Pair creation of bosons on a graph of six sites and seven bonds

The a are boson annihilation operators. Enclose the lowest eigenvalue E₀ of
  (a) H = 11a₁†a₁ + 11a₂†a₂ + 11a₃†a₃ + 11a₄†a₄ + 11a₅†a₅ + 11a₆†a₆ + (2a₁a₂ + 2a₁a₃ + 2a₂a₄ + 2a₃a₄ + 2a₃a₅ + 2a₄a₅ + 2a₅a₆ + h.c.)
  (b) H = 8a₁†a₁ + 8a₂†a₂ + 10a₃†a₃ + 10a₄†a₄ + 10a₅†a₅ + 10a₆†a₆ + (2a₁a₂ + a₁a₃ + a₂a₄ − 2a₃a₄ + 2a₃a₅ + 2a₄a₅ + a₅a₆ + h.c.)
  (c) H = 8a₁†a₁ + 8a₂†a₂ + 8a₃†a₃ + 8a₄†a₄ + 8a₅†a₅ + 8a₆†a₆ + (a₁a₂ + a₁a₃ + a₂a₄ + a₃a₄ + a₃a₅ + a₄a₅ + a₅a₆ + h.c.)

Bounds are rounded outwards (lower ones down, upper ones up). Percentages come from the rounded numbers as printed.

(a) Write |A|² for A†A, and share each pair term between the squares of its two sites:
  |10a₁ + a₂† + a₃†|² = 2 + 100a₁†a₁ + a₂†a₂ + a₃†a₃ + (10a₁a₂ + 10a₁a₃ + a₃†a₂ + h.c.)
  |a₁† + 10a₂ + a₄†|² = 2 + a₁†a₁ + 100a₂†a₂ + a₄†a₄ + (10a₁a₂ + a₄†a₁ + 10a₂a₄ + h.c.)
  |a₁† + 10a₃ + a₄† + a₅†|² = 3 + a₁†a₁ + 100a₃†a₃ + a₄†a₄ + a₅†a₅ + (10a₁a₃ + a₄†a₁ + a₅†a₁ + 10a₃a₄ + 10a₃a₅ + a₅†a₄ + h.c.)
  |a₂† + a₃† + 10a₄ + a₅†|² = 3 + a₂†a₂ + a₃†a₃ + 100a₄†a₄ + a₅†a₅ + (a₃†a₂ + 10a₂a₄ + a₅†a₂ + 10a₃a₄ + a₅†a₃ + 10a₄a₅ + h.c.)
  |a₃† + a₄† + 10a₅ + a₆†|² = 3 + a₃†a₃ + a₄†a₄ + 100a₅†a₅ + a₆†a₆ + (a₄†a₃ + 10a₃a₅ + a₆†a₃ + 10a₄a₅ + a₆†a₄ + 10a₅a₆ + h.c.)
  |a₅† + 10a₆|² = 1 + a₅†a₅ + 100a₆†a₆ + (10a₅a₆ + h.c.)
Subtracting these from H with weights 1/10, 1/10, 1/10, 1/10, 1/10, 1/10 leaves R, where
  10R = −14 + 8a₁†a₁ + 8a₂†a₂ + 7a₃†a₃ + 7a₄†a₄ + 7a₅†a₅ + 9a₆†a₆ − (2a₄†a₁ + a₅†a₁ + 2a₃†a₂ + a₅†a₂ + a₄†a₃ + a₅†a₃ + a₆†a₃ + a₅†a₄ + a₆†a₄ + h.c.).
Its quadratic part is diagonally dominant, hence nonnegative, so E₀ ≥ −7/5 = −1.4.

For an upper bound, take (11 − a₁†a₂† − a₁†a₃† − a₂†a₄† − a₃†a₄† − a₃†a₅† − a₄†a₅† − a₅†a₆†)|0⟩. With amplitudes v₀ and vᵢⱼ, pair couplings g and frequencies ω, the energy is 2v₀Σ gᵢⱼvᵢⱼ + Σ (ωᵢ + ωⱼ)vᵢⱼ² over the squared norm. So ⟨H⟩ = [22·(−14) + 22 + 22 + 22 + 22 + 22 + 22 + 22]/128 = −77/64 ≤ −1.2031.

Hence −1.4 ≤ E₀ ≤ −1.2031, a gap of 16% of the trial energy's depth below the vacuum (at 0). Numerically (uncertified) E₀ ≈ −1.3275, so the upper bound has 63% of the slack.

(b) Take
  |14a₁ + 2a₂† + a₃†|² = 5 + 196a₁†a₁ + 4a₂†a₂ + a₃†a₃ + (28a₁a₂ + 14a₁a₃ + 2a₃†a₂ + h.c.)
  |2a₁† + 14a₂ + a₄†|² = 5 + 4a₁†a₁ + 196a₂†a₂ + a₄†a₄ + (28a₁a₂ + 2a₄†a₁ + 14a₂a₄ + h.c.)
  |a₁† + 18a₃ − 2a₄† + 2a₅†|² = 9 + a₁†a₁ + 324a₃†a₃ + 4a₄†a₄ + 4a₅†a₅ + (18a₁a₃ − 2a₄†a₁ + 2a₅†a₁ − 36a₃a₄ + 36a₃a₅ − 4a₅†a₄ + h.c.)
  |a₂† − 2a₃† + 18a₄ + 2a₅†|² = 9 + a₂†a₂ + 4a₃†a₃ + 324a₄†a₄ + 4a₅†a₅ − (2a₃†a₂ − 18a₂a₄ − 2a₅†a₂ + 36a₃a₄ + 4a₅†a₃ − 36a₄a₅ + h.c.)
  |2a₃† + 2a₄† + 18a₅ + a₆†|² = 9 + 4a₃†a₃ + 4a₄†a₄ + 324a₅†a₅ + a₆†a₆ + (4a₄†a₃ + 36a₃a₅ + 2a₆†a₃ + 36a₄a₅ + 2a₆†a₄ + 18a₅a₆ + h.c.)
  |a₅† + 18a₆|² = 1 + a₅†a₅ + 324a₆†a₆ + (18a₅a₆ + h.c.)
Subtracting these from H with weights 1/28, 1/28, 1/36, 1/36, 1/36, 1/36 leaves R, where
  252R = −286 + 209a₁†a₁ + 209a₂†a₂ + 187a₃†a₃ + 187a₄†a₄ + 189a₅†a₅ + 245a₆†a₆ − (4a₄†a₁ + 14a₅†a₁ + 4a₃†a₂ + 14a₅†a₂ + 28a₄†a₃ − 28a₅†a₃ + 14a₆†a₃ − 28a₅†a₄ + 14a₆†a₄ + h.c.).
Its quadratic part is diagonally dominant, hence nonnegative, so E₀ ≥ −143/126 ≥ −1.1350.

For an upper bound, take (16 − 2a₁†a₂† − a₁†a₃† − a₂†a₄† + 2a₃†a₄† − 2a₃†a₅† − 2a₄†a₅† − a₅†a₆†)|0⟩. So ⟨H⟩ = [32·(−19) + 16·4 + 18 + 18 + 20·4 + 20·4 + 20·4 + 20]/275 = −248/275 ≤ −0.9018.

Hence −1.1350 ≤ E₀ ≤ −0.9018, a gap of 26% of the trial energy's depth below the vacuum (at 0). Numerically E₀ ≈ −1.0430, so the upper bound has 61% of the slack.

(c) Take
  |14a₁ + a₂† + a₃†|² = 2 + 196a₁†a₁ + a₂†a₂ + a₃†a₃ + (14a₁a₂ + 14a₁a₃ + a₃†a₂ + h.c.)
  |a₁† + 14a₂ + a₄†|² = 2 + a₁†a₁ + 196a₂†a₂ + a₄†a₄ + (14a₁a₂ + a₄†a₁ + 14a₂a₄ + h.c.)
  |a₁† + 14a₃ + a₄† + a₅†|² = 3 + a₁†a₁ + 196a₃†a₃ + a₄†a₄ + a₅†a₅ + (14a₁a₃ + a₄†a₁ + a₅†a₁ + 14a₃a₄ + 14a₃a₅ + a₅†a₄ + h.c.)
  |a₂† + a₃† + 14a₄ + a₅†|² = 3 + a₂†a₂ + a₃†a₃ + 196a₄†a₄ + a₅†a₅ + (a₃†a₂ + 14a₂a₄ + a₅†a₂ + 14a₃a₄ + a₅†a₃ + 14a₄a₅ + h.c.)
  |a₃† + a₄† + 14a₅ + a₆†|² = 3 + a₃†a₃ + a₄†a₄ + 196a₅†a₅ + a₆†a₆ + (a₄†a₃ + 14a₃a₅ + a₆†a₃ + 14a₄a₅ + a₆†a₄ + 14a₅a₆ + h.c.)
  |a₅† + 14a₆|² = 1 + a₅†a₅ + 196a₆†a₆ + (14a₅a₆ + h.c.)
Subtracting these from H with weights 1/28, 1/28, 1/28, 1/28, 1/28, 1/28 leaves R, where
  28R = −14 + 26a₁†a₁ + 26a₂†a₂ + 25a₃†a₃ + 25a₄†a₄ + 25a₅†a₅ + 27a₆†a₆ − (2a₄†a₁ + a₅†a₁ + 2a₃†a₂ + a₅†a₂ + a₄†a₃ + a₅†a₃ + a₆†a₃ + a₅†a₄ + a₆†a₄ + h.c.).
Its quadratic part is diagonally dominant, hence nonnegative, so E₀ ≥ −1/2 = −0.5.

For an upper bound, take (16 − a₁†a₂† − a₁†a₃† − a₂†a₄† − a₃†a₄† − a₃†a₅† − a₄†a₅† − a₅†a₆†)|0⟩. So ⟨H⟩ = [32·(−7) + 16 + 16 + 16 + 16 + 16 + 16 + 16]/263 = −112/263 ≤ −0.4258.

Hence −0.5 ≤ E₀ ≤ −0.4258, a gap of 17% of the trial energy's depth below the vacuum (at 0). Numerically E₀ ≈ −0.4459, so the lower bound has 73% of the slack.